Ground-state phase diagram of the 4-state Potts model on the simple cubic lattice

The infinite simple cubic lattice consists of the integer points (x, y, z), with metric R² = x² + y² + z². Each site has one of 4 colours s, and H = Σ J δ(sᵢ, sⱼ), counting each pair once, with couplings labelled by symmetry class.

class | R² | example | pairs per site
1 | 1 | (0,0,0) to (1,0,0) | 3
2 | 2 | (0,0,0) to (1,1,0) | 6
4 | 4 | (0,0,0) to (2,0,0) | 3

Bound the ground-state energy per site, E₀, for all real J₁, J₂ and J₄.

With spatial averages P = ⟨δ(sᵢ, sⱼ)⟩, the energy per site is E = 3J₁P₁ + 6J₂P₂ + 3J₄P₄. An inequality that holds in every state of a small cluster can be averaged over all the cluster's symmetry images. That makes it a linear constraint on these moments in any configuration, periodic or not. Below, a, b, c, … are the values on a cluster's sites, in order, and brackets give the classes of their pairs.

On the straight row a (0,0,0), b (1,0,0), c (2,0,0) [ab, bc in class 1; ac in 4], weights 1, −1, 1 give ⟨Σ N²⟩ = 3 − 4P₁ + 2P₄ ≥ 1, or L₁ = 1 − 2P₁ + P₄ ≥ 0. Here N is the total weight of the sites of one colour, and 4 integers with a given sum have the least Σ N² when as equal as possible.
On the right triangle a (0,0,0), b (1,0,0), c (0,1,0) [ab, ac in 1; bc in 2], weights −1, 1, 1 give ⟨Σ N²⟩ = 3 − 4P₁ + 2P₂ ≥ 1, or L₂ = 1 − 2P₁ + P₂ ≥ 0.
On (0,0,0), (2,0,0), (1,1,0) [ac, bc in 2; ab in 4], weights 1, 1, −1 give ⟨Σ N²⟩ = 3 − 4P₂ + 2P₄ ≥ 1, or L₃ = 1 − 2P₂ + P₄ ≥ 0.
On the tetrahedron a (0,0,0), b (1,0,0), c (0,1,0), d (0,0,1) [ab, ac, ad in 1; bc, bd, cd in 2], weights −1, 1, 1, 1 give ⟨Σ N²⟩ = 4 − 6P₁ + 6P₂ ≥ 1+1, or L₄ = 1 − 3P₁ + 3P₂ ≥ 0.
On the regular octahedron a (0,0,−1), b (0,−1,0), c (−1,0,0), d (1,0,0), e (0,1,0), f (0,0,1) [ab, ac, ad, ae, bc, bd, bf, ce, cf, de, df, ef in 2; af, be, cd in 4], unit weights give ⟨Σ N²⟩ = 6 + 24P₂ + 6P₄ ≥ 4+4+1+1, or L₅ = −2 + 12P₂ + 3P₄ ≥ 0.
On the centred octahedron a (0,0,−1), b (0,−1,0), c (−1,0,0), d (0,0,0), e (1,0,0), f (0,1,0), g (0,0,1) [ad, bd, cd, de, df, dg in 1; ab, ac, ae, af, bc, be, bg, cf, cg, ef, eg, fg in 2; ag, bf, ce in 4], weights 1, 1, 1, −1, 1, 1, 1 give ⟨Σ N²⟩ = 7 − 12P₁ + 24P₂ + 6P₄ ≥ 4+1+1+1, or L₆ = −2P₁ + 4P₂ + P₄ ≥ 0.
On the sites of L₆, unit weights give ⟨Σ N²⟩ = 7 + 12P₁ + 24P₂ + 6P₄ ≥ 4+4+4+1, or L₇ = −1 + 2P₁ + 4P₂ + P₄ ≥ 0.
On the sites of L₆, weights 1, 1, 1, −3, 1, 1, 1 give ⟨Σ N²⟩ = 15 − 36P₁ + 24P₂ + 6P₄ ≥ 1+1+1, or L₈ = 2 − 6P₁ + 4P₂ + P₄ ≥ 0.
On the sites of L₆, weights 1, 1, 1, −4, 1, 1, 1 give ⟨Σ N²⟩ = 22 − 48P₁ + 24P₂ + 6P₄ ≥ 1+1, or L₉ = 10 − 24P₁ + 12P₂ + 3P₄ ≥ 0.

These, with the obvious P₁ ≥ 0, P₂ ≥ 0, P₄ ≥ 0 and 1 − P₄ ≥ 0, enclose a polytope with 17 vertices. As E is linear, its least value at a vertex bounds E₀ from below.

vertex | k with Lₖ = 0 | P₁ | P₂ | P₄ | E
I | 1, 2, 3 | 1 | 1 | 1 | 3J₁ + 6J₂ + 3J₄
II | 2, 4 | 2/3 | 1/3 | 1 | 2J₁ + 2J₂ + 3J₄
III | 3 | 0 | 1 | 1 | 6J₂ + 3J₄
IV | 2, 4, 8, 9 | 2/3 | 1/3 | 2/3 | 2J₁ + 2J₂ + 2J₄
V | 3 | 0 | 1/2 | 0 | 3J₂
VI | 1, 2, 9 | 5/6 | 2/3 | 2/3 | (5J₁ + 8J₂ + 4J₄)/2
VII | 1, 3 | 1/2 | 1/2 | 0 | (3J₁ + 6J₂)/2
VIII | 4 | 1/3 | 0 | 1 | J₁ + 3J₄
IX | 4, 5, 6 | 1/3 | 0 | 2/3 | J₁ + 2J₄
X | 7 | 0 | 0 | 1 | 3J₄
XI | 4, 6, 8 | 1/2 | 1/6 | 1/3 | (3J₁ + 2J₂ + 2J₄)/2
XII | 5, 6 | 1/3 | 1/6 | 0 | J₁ + J₂
XIII | 5, 7 | 1/6 | 1/6 | 0 | (J₁ + 2J₂)/2
XIV | 5, 7 | 1/6 | 0 | 2/3 | (J₁ + 4J₄)/2
XV | 1, 8, 9 | 2/3 | 5/12 | 1/3 | (4J₁ + 5J₂ + 2J₄)/2
XVI | 1, 6, 8 | 1/2 | 1/4 | 0 | (3J₁ + 3J₂)/2
XVII | 7 | 0 | 1/4 | 0 | 3J₂/2

Periodic structures realize these:
I: colour 1 everywhere.
II: colour 1 where z ≡ 0 mod 2; otherwise colour 2 (2-site cell).
III: colour 1 where x + y + z ≡ 0 mod 2; otherwise colour 2 (2-site cell).
IV: colour 1 where z ≡ 0 mod 3; colour 2 for 1; otherwise colour 3 (3-site cell).
V: colour 1 where x + y − z ≡ 0 mod 3; colour 2 for 1; otherwise colour 3 (3-site cell).
VI: colour 1 where z ≡ 0, 1 mod 4; otherwise colour 2 (4-site cell).
VII: colour 1 where x + y − z ≡ 0, 1 mod 4; otherwise colour 2 (4-site cell).
VIII: colour 1 at (0,0,0); colour 2 at (0,1,0); colour 3 at (0,0,1); otherwise colour 4, with periods (1,0,0), (0,2,0), (0,0,2) (4-site cell).
IX: colour 1 where 2y + z ≡ 0 mod 4; colour 2 for 2; colour 3 for 1; otherwise colour 4 (4-site cell).
X: colour 1 at (0,0,0); colour 2 at (1,0,0); colour 3 at (0,1,0); otherwise colour 4, with periods (1,1,1), (1,−1,1), (−1,1,1) (4-site cell).
XI: colour 1 at (0,0,0), (0,1,2); colour 2 at (0,1,1), (0,0,3); colour 3 at (0,1,0), (0,0,2); otherwise colour 4, with periods (1,0,0), (0,2,2), (0,2,−2) (8-site cell).
XII: colour 1 at (0,0,0), (0,0,1); colour 2 at (1,1,0), (0,3,0); colour 3 at (1,0,0), (0,2,0); otherwise colour 4, with periods (1,0,1), (1,2,−1), (−1,2,1) (8-site cell).
XIII: colour 1 at (0,0,0), (0,3,0); colour 2 at (0,0,1), (0,1,1); colour 3 at (0,1,0), (0,2,0); otherwise colour 4, with periods (1,0,1), (1,2,−1), (−1,2,1) (8-site cell).
XIV: colour 1 at (0,0,0), (0,0,3); colour 2 at (1,0,0), (1,0,1); colour 3 at (0,0,1), (0,0,2); otherwise colour 4, with periods (2,0,0), (0,2,0), (1,1,2) (8-site cell).
XV: colour 1 where 3y + 2z ≡ 0, 1, 3, 10 mod 12; colour 2 for 6, 8, 9, 11; otherwise colour 3 (12-site cell).
XVI: colour 1 at (0,0,0), (3,0,0), (0,3,0), (1,1,1), (2,1,1), (1,2,1), (1,1,2), (0,0,3); colour 2 at (1,0,0), (2,0,0), (1,3,0), (0,1,1), (3,1,1), (0,2,1), (0,1,2), (1,0,3); colour 3 at (2,1,0), (3,1,0), (0,0,1), (1,0,1), (0,3,1), (1,3,1), (0,0,2), (1,0,2); otherwise colour 4, with periods (2,2,2), (2,−2,2), (−2,2,2) (32-site cell).
XVII: colour 1 at (0,0,0), (1,1,0), (2,0,1), (3,1,1), (1,2,1), (0,3,1), (1,0,2), (0,1,2); colour 2 at (3,0,0), (2,1,0), (0,2,0), (1,3,0), (1,0,1), (0,1,1), (0,0,3), (1,1,3); colour 3 at (2,0,0), (0,1,0), (1,2,0), (0,0,1), (2,1,1), (1,3,1), (1,1,2), (1,0,3); otherwise colour 4, with periods (2,2,2), (2,−2,2), (−2,2,2) (32-site cell).

As all 17 are realized, the bound is always exact. A realized vertex is a ground state wherever no adjacent vertex (in brackets) is lower, for example:
XI: J₁ + 2J₂ + 2J₄ ≥ 0 (IV), 2J₄ ≥ J₁ + 2J₂ (IX), J₂ ≥ 2J₄ (XVI).
XII: 2J₄ ≥ J₂ (IX), J₁ ≤ 0 (XIII), J₁ + J₂ ≥ 0 (XVI).
XIII: J₁ ≥ 0 (XII), 2J₄ ≥ J₂ (XIV), J₂ ≥ J₁ (XVII).
XIV: J₁ ≥ 0 (IX), 2J₄ ≥ J₁ (X), J₂ ≥ 2J₄ (XIII).
XV: 2J₄ ≥ J₂ (IV), J₁ + 3J₂ + 2J₄ ≥ 0 (VI), J₁ + 2J₂ + 2J₄ ≤ 0 (XVI).
XVI: J₂ ≥ 0 (VII), 2J₄ ≥ J₂ (XI), J₁ + J₂ ≤ 0 (XII), J₁ + 2J₂ + 2J₄ ≥ 0 (XV).
XVII: J₂ ≥ 0 (V), 2J₄ ≥ J₂ (X), J₁ ≥ J₂ (XIII).

The last table starts from the box in which each moment has its own range, and admits the Lₖ by cluster size. It counts the region's vertices and those that a structure realizes. The searches whose results were kept took 0.4 s.

inequalities | vertices | realized | relative volume
none | 8 | 3 | 2.27
up to 3 sites | 8 | 5 | 1.13
up to 4 sites | 11 | 7 | 1.07
up to 6 sites | 12 | 8 | 1.02
up to 7 sites | 17 | 17 | 1.00